Stark shift of (E)-prop-1-en-1-ol at 60 kV/cm

Treat (E)-prop-1-en-1-ol (SMILES C/C=C/O), with the dihedral C–C–O–H near 0°, as a rigid rotor with principal axes a, b and c, ignoring nuclear spin and any torsion or inversion (whose tunnelling can average away a component of a real dipole). Its calculated dipole (B3LYP/def2-SVPD) is 0.73 D along the a axis and 0.99 D along the b axis. With no angular momentum about the field, a state is a function of the field's direction n = (x, y, z) in the frame (a, b, c). In GHz, with its rounded rotational constants, a coupling of 0.5034 per D·kV/cm and L = −i n×∇ on the unit sphere,

H = 40.7 L_x² + 3.91 L_y² + 3.65 L_z² − 22x − 29.9y.

Bound its lowest eigenvalue E, and how well 60 kV/cm orients the dipole. All claims are about this model, not about experiment.

Bounds, including derived ones and any figure marked "at least", are rounded outwards (lower ones down, upper ones up), and the field term's minimum is rounded down. Gaps and percentages come from the printed bounds.

The field term alone gives E ≥ −37.1216. To use the kinetic energy, take Barta's bound E ≥ min Hψ/ψ with ψ = exp(k·n). The linear part of this local energy is (7.56k_x − 22)x + (44.35k_y − 29.9)y, when k_z = 0, and the rest is −40.7(n×k)_x² − 3.91(n×k)_y² − 3.65(n×k)_z². Cancelling the linear part, with k ≈ (2.91, 0.674, 0), proves E ≥ −51.7, worse than before. The better choice k = (1, 0.46, 0) has

Hψ/ψ ≈ −14.44x − 9.499y − 0.772x² + 3.358xy − 3.65y² − 12.522z².

Add 12.53(x² + y² + z² − 1), which is zero, and complete the squares:

11.76(x + 0.1428y − 0.6141)² + 8.64(y − 0.4304)² + 0.00788z² − 18.564.

Done in exact fractions, this gives E ≥ −18.57.

From above, k = (1.4, 0.57, 0) has |⟨n⟩| = coth 2|k| − 1/(2|k|) = 0.673966, with |k| = 1.51159, and energy (0.673966/1.51159)(3.78·1.4² + 22.175·0.57² − 22·1.4 − 29.9·0.57). Hence E ≤ −14.81.

For a convergent ladder, keep the spherical harmonics up to J, and within the rest replace the field term by its minimum, about −37.1216. That lowers H and leaves only shell J + 1 coupled; higher shells lie above 3.65(J + 2)(J + 3) − 37.1216. At J = 0 the coupled levels solve E = −22²/[3(−29.56 − E)] − 29.9²/[3(7.23 − E)], the rest of shell 1 lies at 7.49, and the bound is the least of all these.

J | lower | Ritz (upper) | gap/|E| | time
0 | −36 | 0 | 240% | 6 ms
1 | −21.8 | −13.0 | 59% | 6 ms
2 | −15.05 | −14.85 | 1.3% | 5 ms
3 | −14.9720 | −14.9681 | 0.026% | 5 ms
4 | −14.970815 | −14.970761 | 0.00036% | 6 ms
5 | −14.970801 | −14.970800 | 6.7×10⁻⁶% | 7 ms

So the exponentials miss E by 24% from below and 1.1% from above, and the ladder passes them at J = 2 and J = 2. Second-order perturbation theory, −(22²/7.56 + 29.9²/44.35)/3 = −28.1, is too low by at least 13. Harmonic libration about the field, with quanta 16.46 and 45.41, gives half their sum less 37.1216, or −6.19, too high by at least 8.7. Taken alone, the dipole along a gives [−11.088, −11.087] and the dipole along b gives [−6.2886, −6.2885]; their sum is too low by at least 2.4.

E is concave in the field, and its slope against the relative field is −√(22² + 29.9²)⟨cos⟩, for the angle between dipole and field. At 59.4 and 60.6 kV/cm it is at least −14.7552 and −15.18705, against at most −14.9708 midway. So (−14.7552 + 14.9708)/0.01 ≤ √(22² + 29.9²)⟨cos⟩ ≤ (−14.9708 + 15.18705)/0.01, and for (E)-prop-1-en-1-ol ⟨cos⟩ lies in [0.5807, 0.5826]. The last Ritz state has ⟨n⟩ = (0.624, 0.263, 0), uncertified, for a dipole along (0.593, 0.805, 0). The next eigenvalue of this H, 7.56 above E without a field, lies in [3.639687, 3.639712] by the last row's matrices, which is 18.6104 to 18.6106 above it.

Gaps and ratios use the printed bounds unless stated. Intermediate decimals and uncertified values are each rounded from full precision, but the libration estimate uses the printed ones. The comparisons with E use the table's best bounds, which are tighter than the worked exponentials'.